Slicing a valley into transverse oscillators

(a) A particle in two dimensions has H = −∇² + V with V = x⁴/2 + x + 64(y − x/2)² (ħ²/2m = 1). E₀ is its lowest energy. Bound E₀ from below by solving for y at fixed x, and from above by a trial state.
(b) As in (a), with V = 2x⁴ + x + 64(y − x/2)².
(c) As in (a), with V = 4x⁴ + x + 64(y − x/2)².

Bounds are rounded outwards (lower ones down, upper ones up). Gaps and percentages come from the rounded numbers as printed.

(a) At fixed x the y oscillator has energy at least 8. So E₀ is at least the lowest level of a particle on the line, for which now V = x⁴/2 + x + 8. For real W(x), integrating ‖ψ′ + Wψ‖² by parts gives H = A†A + U, with A = d/dx + W and U = V + W′ − W². As A†A ≥ 0, E₀ ≥ inf U, and a number lies under U if the difference can be written with no negative term.

With W = ax², U = (1/2 − a²)x⁴ + (2a + 1)x + 8, and inf U is largest near a = −0.500. For W = −x²/2,
  W′ = −x and W² = x⁴/4
  U = x⁴/4 + 8
  U − 8 = x⁴/4 ≥ 0
so E₀ ≥ 8.

With W = bx + a, U = x⁴/2 − b²x² + (1 − 2ab)x − a² + b + 8, and inf U is largest near a = 0.537 and b = 0.932. For W = x + 1/2,
  W′ = 1 and W² = x² + x + 1/4
  U = x⁴/2 − x² + 35/4
  U − 33/4 = x⁴/2 − x² + 1/2 = (1/2)(x² − 1)² ≥ 0
so E₀ ≥ 33/4 = 8.25.

With W = kx² + bx + a, U = (1/2 − k²)x⁴ − 2bkx³ − (2ak + b²)x² + (−2ab + 2k + 1)x − a² + b + 8, and inf U is largest near a = 0.407, b = 0.714 and k = −0.318. For W = −x²/3 + 2x/3 + 1/3,
  W′ = 2/3 − 2x/3 and W² = x⁴/9 − 4x³/9 + 2x²/9 + 4x/9 + 1/9
  U = 7x⁴/18 + 4x³/9 − 2x²/9 − x/9 + 77/9
  U − 67/8 = 7x⁴/18 + 4x³/9 − 2x²/9 − x/9 + 13/72 = (7/18)(x² + 4x/7 − 1/2)² + (5/126)(x + 7/5)² + 1/180 ≥ 0
so E₀ ≥ 67/8 = 8.375.

Upper bound, in the plane. Under ψ², let x and y − κx/2 be independent Gaussians with variances α and β, and means x₀ and 0. The Gaussian has ⟨H⟩ = 1/(4α) + 1/(4β) + κ²/(16β) + x₀⁴/2 + 3x₀²α + 3α²/2 + x₀ + 64β + (1 − κ)²(16x₀² + 16α), and α = 2/5, β = 7/100, κ = 9/10 and x₀ = −3/10 give E₀ ≤ 5/8 + 25/7 + 81/112 + 1041/20000 + 112/25 + 49/625 < 9.531.

So 8.375 ≤ E₀ ≤ 9.531, a gap of 11% of the zero-point energy (10.1). Numerically (uncertified) E₀ ≈ 9.4684. On the same scale the lower bounds 8.000, 8.250 and 8.375 miss it by 15%, 12% and 11%, and the upper by 0.62%. The problem on the line has its level near 8.6385, so slicing causes 76% of the best lower bound's miss.

(b) At fixed x the y oscillator has energy at least 8. So E₀ is at least the lowest level of a particle on the line, for which now V = 2x⁴ + x + 8.

With W = ax, U = 2x⁴ − a²x² + x + a + 8, and inf U is largest near a = 1.07. For W = x,
  W′ = 1 and W² = x²
  U = 2x⁴ − x² + x + 9
  U − 33/4 = 2x⁴ − x² + x + 3/4 = 2(x² − 1/2)² + (x + 1/2)² ≥ 0
so E₀ ≥ 33/4 = 8.25.

With W = bx + a, U = 2x⁴ − b²x² + (1 − 2ab)x − a² + b + 8, and inf U is largest near a = 0.373 and b = 1.34. For W = x + 1/2,
  W′ = 1 and W² = x² + x + 1/4
  U = 2x⁴ − x² + 35/4
  U − 69/8 = 2x⁴ − x² + 1/8 = 2(x² − 1/4)² ≥ 0
so E₀ ≥ 69/8 = 8.625.

Upper bound, in the plane. The Gaussian has ⟨H⟩ = 1/(4α) + 1/(4β) + κ²/(16β) + 2x₀⁴ + 12x₀²α + 6α² + x₀ + 64β + (1 − κ)²(16x₀² + 16α), and α = 1/4, β = 1/15, κ = 5/6 and x₀ = −1/8 give E₀ ≤ 1 + 15/4 + 125/192 + 609/2048 + 64/15 + 17/144 < 10.084.

So 8.625 ≤ E₀ ≤ 10.084, a gap of 14% of the zero-point energy (10.4). Numerically (uncertified) E₀ ≈ 10.0387. On the same scale the lower bounds 8.250 and 8.625 miss it by 17% and 14%, and the upper by 0.44%. The problem on the line has its level near 9.2536, so slicing causes 56% of the best lower bound's miss.

(c) At fixed x the y oscillator has energy at least 8. So E₀ is at least the lowest level of a particle on the line, for which now V = 4x⁴ + x + 8.

With W = ax, U = 4x⁴ − a²x² + x + a + 8, and inf U is largest near a = 1.41. For W = x,
  W′ = 1 and W² = x²
  U = 4x⁴ − x² + x + 9
  U − 17/2 = 4x⁴ − x² + x + 1/2 = (x + 1/2)²[4(x − 1/2)² + 1] ≥ 0
so E₀ ≥ 17/2 = 8.5.

With W = bx + a, U = 4x⁴ − b²x² + (1 − 2ab)x − a² + b + 8, and inf U is largest near a = 0.304 and b = 1.65. For W = 5x/3 + 1/3,
  W′ = 5/3 and W² = 25x²/9 + 10x/9 + 1/9
  U = 4x⁴ − 25x²/9 − x/9 + 86/9
  U − 1621/180 = 4x⁴ − 25x²/9 − x/9 + 11/20 = (x − 3/5)²[4(x + 3/5)² + 56/675] + (13/675)(x − 3/10)² ≥ 0
so E₀ ≥ 1621/180 > 9.005.

Upper bound, in the plane. The Gaussian has ⟨H⟩ = 1/(4α) + 1/(4β) + κ²/(16β) + 4x₀⁴ + 24x₀²α + 12α² + x₀ + 64β + (1 − κ)²(16x₀² + 16α), and α = 5/24, β = 1/15, κ = 3/4 and x₀ = −1/12 give E₀ ≤ 6/5 + 15/4 + 135/256 + 2449/5184 + 64/15 + 31/144 < 10.432.

So 9.005 ≤ E₀ ≤ 10.432, a gap of 13% of the zero-point energy (10.7). Numerically (uncertified) E₀ ≈ 10.3854. On the same scale the lower bounds 8.500 and 9.005 miss it by 18% and 13%, and the upper by 0.44%. The problem on the line has its level near 9.6311, so slicing causes 55% of the best lower bound's miss.